Weighted cluster bounds for the t–J model on a two-dimensional net with four-rings, hexagons and four sites per cell at n = 7/8

Spin-½ electrons move on an infinite two-dimensional lattice with sites A, B, C and D in each cell, and the operators c are projected so that no site is doubly occupied. Each cell's bonds, with the far end's cell offset in brackets, are of five types:
  α: A–B, C–B(0,1)
  β: A–C
  γ: A–D, C–D(0,1)
  δ: B–D(1,0)
  ζ: B–B(0,1)
Coordination numbers are 3 for A, C and D, and 5 for B.

  H = Σ_bonds [−t T_ij + J(S_i·S_j − (1/4) n_i n_j)],

with T_ij = Σ_σ (c†_iσ c_jσ + h.c.), n_i = n_i↑ + n_i↓ and S_i the spin at i. Here t = 1 and J = 1. There are n = 7/8 electrons per site, or 7/2 per cell, and e is the ground-state energy per site. How well do clusters of 2 to 10 sites bound e from below?

Bounds are rounded outwards (lower ones down, upper ones up), and a tiny safety margin can shift even round values. Unless stated otherwise, gaps and percentages come from the printed numbers.

Single bonds. First write H as a sum of two-site operators h.
  α, 2 per cell (1 = A, 2 = B): h = −T_12 + S_1·S_2 − 0.25 n_1 n_2. With N = 0 to 2 electrons the lowest levels are 0, −1 and −1.
  β, 1 per cell (1 = A, 2 = C): the same h as α.
  γ, 2 per cell (1 = A, 2 = D): the same h as α.
  δ, 1 per cell (1 = B, 2 = D): the same h as α.
  ζ, 1 per cell (1 = B, 2 = B): the same h as α.
The minima add, so e ≥ [2 × (−1) − 1 + 2 × (−1) − 1 − 1]/4 = −1.7500.

Upper bounds come from trial states. Uncorrelated sites, filled at random, have energy −343/1024. A Fermi sea with one fixed spin direction on each site in a doubled cell (a net spin of 0.06 per site, densities that differ by up to 0.66 on equivalent sites) gives e ≤ −0.8392. Separate strips holding 13/14 of the bonds, in matrix-product states of bond dimension 120, give e ≤ −1.0326. A gap is the distance from a lower bound to −1.0326, relative to the energy −343/1024 + 1.0326 ≈ 0.6976 gained over the uncorrelated sites.

Anderson's clusters. Averaging a ground state over the lattice's symmetries keeps its energy and gives equivalent terms equal means. The equivalent sites are A ~ C. So if a cluster operator h has the same total coefficient, for each type of term, as one cell of H − μ Σ n_i, then 4e − 3.5μ = ⟨h⟩, which is at least the lowest level λ of h over all sectors of particle number and Sᶻ. Each bound has its own best μ, and a cluster's means refer to a mixture of the lowest states of h with the right density. Several clusters (I, II, …) may share h, and then their λ add. In equal sharing, each of them counts once for every symmetric copy that it has per cell. The table gives the lower bound on e when each total is shared equally, and when the shares are optimized. Sites are named by position, so B10 is site B of cell (1,0).
row | sites | shape | bonds | largest sector | equal weights | optimized | gap | seconds
(a) | A00 B00 C00; B01 C10 D11; A00 B00 B01 | path; path; path | 1α 1β; 1γ 1δ; 1α 1ζ | 6 | −1.5226 | −1.5052 | 68% | <0.1
(b) | A00 C00 D00; A00 B00 D10; A00 B00 B01 | path; path; path | 1β 1γ; 1α 1δ; 1α 1ζ | 6 | −1.5037 | −1.4956 | 66% | <0.1
(c) | A00 B00 C00 B01; B01 C10 A11 D11 | 4-ring; star | 2α 1β 1ζ; 2γ 1δ | 12 | −1.3412 | −1.3241 | 42% | <0.1
(d) | A00 B00 C00 D00; B00 B01 A10 D10 | star; path | 1α 1β 1γ; 1γ 1δ 1ζ | 12 | −1.4412 | −1.3669 | 48% | <0.1
(e) | A00 B00 C00 D00 B01; B01 C10 A11 B11 D11 | 4-ring, one dangling site; 4-ring, one dangling site | 2α 1β 1γ 1ζ; 2α 2γ 1δ | 30 | −1.3338 | −1.2679 | 34% | 0.2
(f) | A00 B00 C00 D00 B01 D10 | 4-ring, two dangling sites | 2α 1β 1γ 1δ 1ζ | 90 | −1.3182 | −1.2812 | 36% | 0.1
(g) | B01 A10 B10 C10 B11 D11 | 4-ring, two dangling sites | 2α 1β 1γ 1δ 1ζ | 90 | −1.3110 | −1.2923 | 37% | 0.1
(h) | A00 B00 C00 A01 B01 D01 D11 | two 4-rings, one dangling site | 3α 1β 2γ 1δ 1ζ | 210 | −1.2563 | −1.2141 | 26% | 0.3
(i) | B01 A10 B10 C10 A11 B11 D11 | two 4-rings, one dangling site | 3α 1β 2γ 1δ 1ζ | 210 | −1.2719 | −1.2353 | 29% | 0.3
(j) | A00 B00 C00 D00 A01 B01 D01 D11 | two 4-rings, two dangling sites | 3α 1β 3γ 1δ 1ζ | 560 | −1.2265 | −1.2043 | 25% | 0.6
(k) | B01 A10 B10 C10 D10 A11 B11 D11 | two 4-rings, two dangling sites | 3α 1β 3γ 1δ 1ζ | 560 | −1.2543 | −1.2256 | 28% | 0.6
(l) | B02 C10 A11 B11 C11 D11 A12 B12 D12 | three 4-rings, one dangling site | 4α 1β 4γ 1δ 1ζ | 1680 | −1.2782 | −1.2165 | 26% | 2
(m) | B01 A10 B10 C10 D10 A11 B11 C11 D11 | two 4-rings, three dangling sites | 3α 2β 3γ 1δ 1ζ | 1680 | −1.2619 | −1.2194 | 27% | 2
(n) | B01 B02 C10 A11 B11 C11 D11 A12 B12 D12 | three 4-rings, 6-ring | 4α 1β 4γ 2δ 2ζ | 4200 | −1.2196 | −1.1842 | 22% | 6
(o) | A00 B00 C00 D00 A01 B01 C01 D01 B02 D11 | three 4-rings, two dangling sites | 4α 2β 3γ 1δ 2ζ | 4200 | −1.2255 | −1.1612 | 18% | 19
With equal weights (l) and (m) each lose to some smaller cluster. Optimized, (h) with 7 sites beats every equal-weight row. At equal size, optimized (o) beats (n) despite having fewer bonds.

Number the sites as listed, from 1. Row (c) has bonds α 12 34, β 13, ζ 24 in I and γ 24 34, δ 14 in II. Its optimized weights, at μ = 0.59, round to
  h on I = −2(T_12 + T_34)/2 − T_13 − T_24 + 2(S_1·S_2 + S_3·S_4)/2 + S_1·S_3 + S_2·S_4 − 0.5(n_1 n_2 + n_3 n_4)/2 − 0.25 n_1 n_3 − 0.25 n_2 n_4 − 0.5(n_1 + n_3)/2 − 0.25(n_2 + n_4)/2.
  h on II = −2(T_24 + T_34)/2 − T_14 + 2(S_2·S_4 + S_3·S_4)/2 + S_1·S_4 − 0.5(n_2 n_4 + n_3 n_4)/2 − 0.25 n_1 n_4 − 0.68(n_2 + n_3)/2 − 0.34 n_1 − 0.59 n_4.
With 0, 1, 2, … electrons the lowest levels are about 0.00, −2.19, −3.749, −3.37, −3.750 on I; 0.00, −2.20, −3.40, −3.613, −3.610 on II. The proved minima give e ≥ [−3.7501 − 3.6131 + 0.59 × 3.5]/4 ≥ −1.3246. A separate certificate, not shown, has less rounded coefficients, and its own minima over all particle numbers give −1.3241.

Row (f) has bonds α 12 35, β 13, γ 14, δ 26, ζ 25. In its certificate, at μ = 0.61, h is the sum over rows of the coefficient times the average of the operators.
operators | equal share | mean at equal shares (uncertified) | optimized coefficient, rounded
T_ij on α bonds, total −2:
  T_12 | 1/2 | 0.08 | −1.57
  T_35 | 1/2 | 0.10 | −0.43
S_i·S_j on α bonds, total 2:
  S_1·S_2 | 1/2 | −0.14 | 1.66
  S_3·S_5 | 1/2 | −0.49 | 0.34
n_i n_j on α bonds, total −0.5:
  n_1 n_2 | 1/2 | 0.78 | −0.39
  n_3 n_5 | 1/2 | 0.84 | −0.11
n_i on A and C, total −1.22:
  n_1 | 1/2 | 0.87 | −0.86
  n_3 | 1/2 | 0.91 | −0.36
n_i on B, total −0.61:
  n_2 | 1/2 | 0.87 | −0.32
  n_5 | 1/2 | 0.91 | −0.29
n_i on D, total −0.61:
  n_4 | 1/2 | 0.83 | −0.26
  n_6 | 1/2 | 0.83 | −0.35
The terms that leave no choice add −T_13 − 2 T_14 − T_26 − T_25 + S_1·S_3 − 0.25 n_1 n_3 + 2 S_1·S_4 − 0.5 n_1 n_4 + S_2·S_6 − 0.25 n_2 n_6 + S_2·S_5 − 0.25 n_2 n_5.
The levels are about 0.00, −3.47, −5.72, −6.49, −7.21, −7.262, −7.258. The proved minimum gives e ≥ [−7.2622 + 0.61 × 3.5]/4 = −1.2818. A separate certificate with less rounded coefficients gives −1.2812. Equal weights let ⟨S_1·S_2⟩ exceed ⟨S_3·S_5⟩ by 0.35, and the optimum brings both to about −0.18.

Reweighting (f) gains 0.0370, or 13% of its gap at equal weights. By the unrounded bounds of separate runs, reweighting only S_i·S_j gives 47% of that gain, only n_i gives 4%, only n_i n_j gives 3% and only T_ij gives under 1%. Reweighting all but S_i·S_j gives 11%, all but n_i gives 94%, all but n_i n_j gives over 99% and all but T_ij gives 77%.

The gap 0.2486 of (f) splits among the terms of H by the difference of their uncertified means:
term | coefficient per site | mean in the bound | in the best trial state | part of the gap
T_ij on α bonds | −0.5 | 0.2034 | 0.1544 | 0.0245
T_ij on γ bonds | −0.5 | 0.2254 | 0.1706 | 0.0274
T_ij on δ bonds | −0.25 | 0.2682 | 0.0976 | 0.0427
T_ij on ζ bonds | −0.25 | 0.2934 | 0.1283 | 0.0413
S_i·S_j on α bonds | 0.5 | −0.1828 | −0.3033 | −0.0603
n_i n_j on α bonds | −0.125 | 0.7316 | 0.7666 | −0.0044
S_i·S_j on γ bonds | 0.5 | −0.5044 | −0.3532 | 0.0756
S_i·S_j on δ bonds | 0.25 | −0.3959 | −0.0641 | 0.0830
S_i·S_j on ζ bonds | 0.25 | −0.2595 | −0.1563 | 0.0258
n_i n_j on ζ bonds | −0.0625 | 0.6802 | 0.7538 | −0.0046
Five smaller terms, not listed, make up −0.0024.

Result: −1.1612 ≤ e ≤ −1.0326, a gap of 18%. The lower bound comes from row (o), by a separate certificate that is not shown. The best mean-field energy found, −0.8392, is too high by 0.1934 to 0.3220.